Extinction rate of two strains with mutation

Each site of an infinite chain is empty (0) or holds a particle (of strain A or B). Strings of adjacent sites change as follows:
A → 0 at rate 1
B → 0 at rate 0.75
A → B at rate 1
B → A at rate 2
A0 → AA and 0A → AA at rate 0.25 each
B0 → BB and 0B → BB at rate 0.5 each
Bound the gap α above the empty state: the supremum of the rates at which the mean particle number decays exponentially from every finite start.

Bounds are rounded outwards (lower ones down, upper ones up). Percentages come from the printed bounds.

Let [w] count the occurrences of a pattern w, with * for any site, and let a prime denote the expected rate of change. Empty sites can be eliminated, as in [A0] = [A] − [AA] − [AB]. Then
[A]′ = −1.5[A] + 2[B] − 0.5[AA] − 0.25[AB] − 0.25[BA]
[B]′ = [A] − 1.75[B] − 0.5[AB] − 0.5[BA] − [BB]
[AA]′ = 0.5[A] − 4.5[AA] + 1.75[AB] + 1.75[BA] + 0.5[A*A] − 0.5[AAA] − 0.5[ABA]
[AB]′ = [AA] − 4.75[AB] + 2[BB] + 0.75[A*B] − 0.75[AAB] − 0.75[ABB]
[BA]′ = [AA] − 4.75[BA] + 2[BB] + 0.75[B*A] − 0.75[BAA] − 0.75[BBA]
[BB]′ = [B] + 0.5[AB] + 0.5[BA] − 6.5[BB] + [B*B] − [BAB] − [BBB]

Lower bounds. These equations need not close. It is enough to find a combination F, at least a multiple of the particle number, with F′ ≤ −γF in every finite configuration; then α ≥ γ.
- F = 77[A] + 100[B] has F′ = −15.5[A] − 21[B] − 38.5[AA] − 69.25[AB] − 69.25[BA] − 100[BB]. On the configurations A, B, AA, AB, BA, BB, −F′/F is 0.20, 0.21, 0.45, 0.60, 0.60, 0.71. In general −F′ − 0.2F = 0.1[A] + [B] + 38.5[AA] + 69.25[AB] + 69.25[BA] + 100[BB] ≥ 0, so α ≥ 0.2.
- F = 42[A] + 50[B] − 13[AA] − 16[AB] − 16[BA] − 19[BB] = 29[A] + 31[B] + 13[0A] + 16[0B] + 3[B0] has F′ = −19.5[A] − 22.5[B] + 5.5[AA] + 8.25[AB] + 8.25[BA] + 9.5[BB] − 6.5[A*A] − 12[A*B] + 6.5[AAA] + 12[AAB] + 6.5[ABA] + 12[ABB] − 12[B*A] − 19[B*B] + 12[BAA] + 19[BAB] + 12[BBA] + 19[BBB]. On the configurations A, B, AA, AB, BA, BB, −F′/F is 0.46, 0.45, 0.47, 0.44, 0.44, 0.44. In general −F′ − 0.41F = 0.61[A] + 0.29[B] + 1.67[0A] + 1.69[0B] + 1.5[AA] + 0.02[B0] + 6.5[A0A] + 12[A0B] + 12[B0A] + 19[B0B] ≥ 0, so α ≥ 0.41.

Upper bounds. Ending the process once its particles span more than 2 sites only speeds the decay. The shapes A, B, AA, AB, BA, BB then have the generator G = [[−2.5,1,0.5,0,0,0], [2,−3.75,0,0,0,1], [2,0,−4.5,1,1,0], [0.75,1,2,−5.5,0,1], [0.75,1,2,0,−5.5,1], [0,1.5,0,2,2,−6.5]]. The vector f = (19, 20, 22, 21, 21, 20) has −Gf = (16.5, 17, 19, 17.25, 17.25, 16) ≤ 0.869f, so α ≤ 0.869. Widths 1, 2, 3, 5, 7 with f optimized give 1.58, 0.855, 0.628, 0.501, 0.4752 (the last in 2 s).

An F with F′ ≥ −γF likewise gives α ≤ γ. Linear programs over the patterns up to each length, verified in integers, give:
length | α ≥ | α ≤ | seconds
1 | 0.205 | 0.912 | 0.2
2 | 0.455 | 0.592 | 0.2
3 | 0.4663 | 0.517 | 0.3
4 | 0.4678 | 0.489 | 0.8
5 | 0.4681 | 0.4772 | 8

So 0.4681 ≤ α ≤ 0.4752, a width of 1.5% of the upper bound. Counts of single sites reach 43% of the upper bound.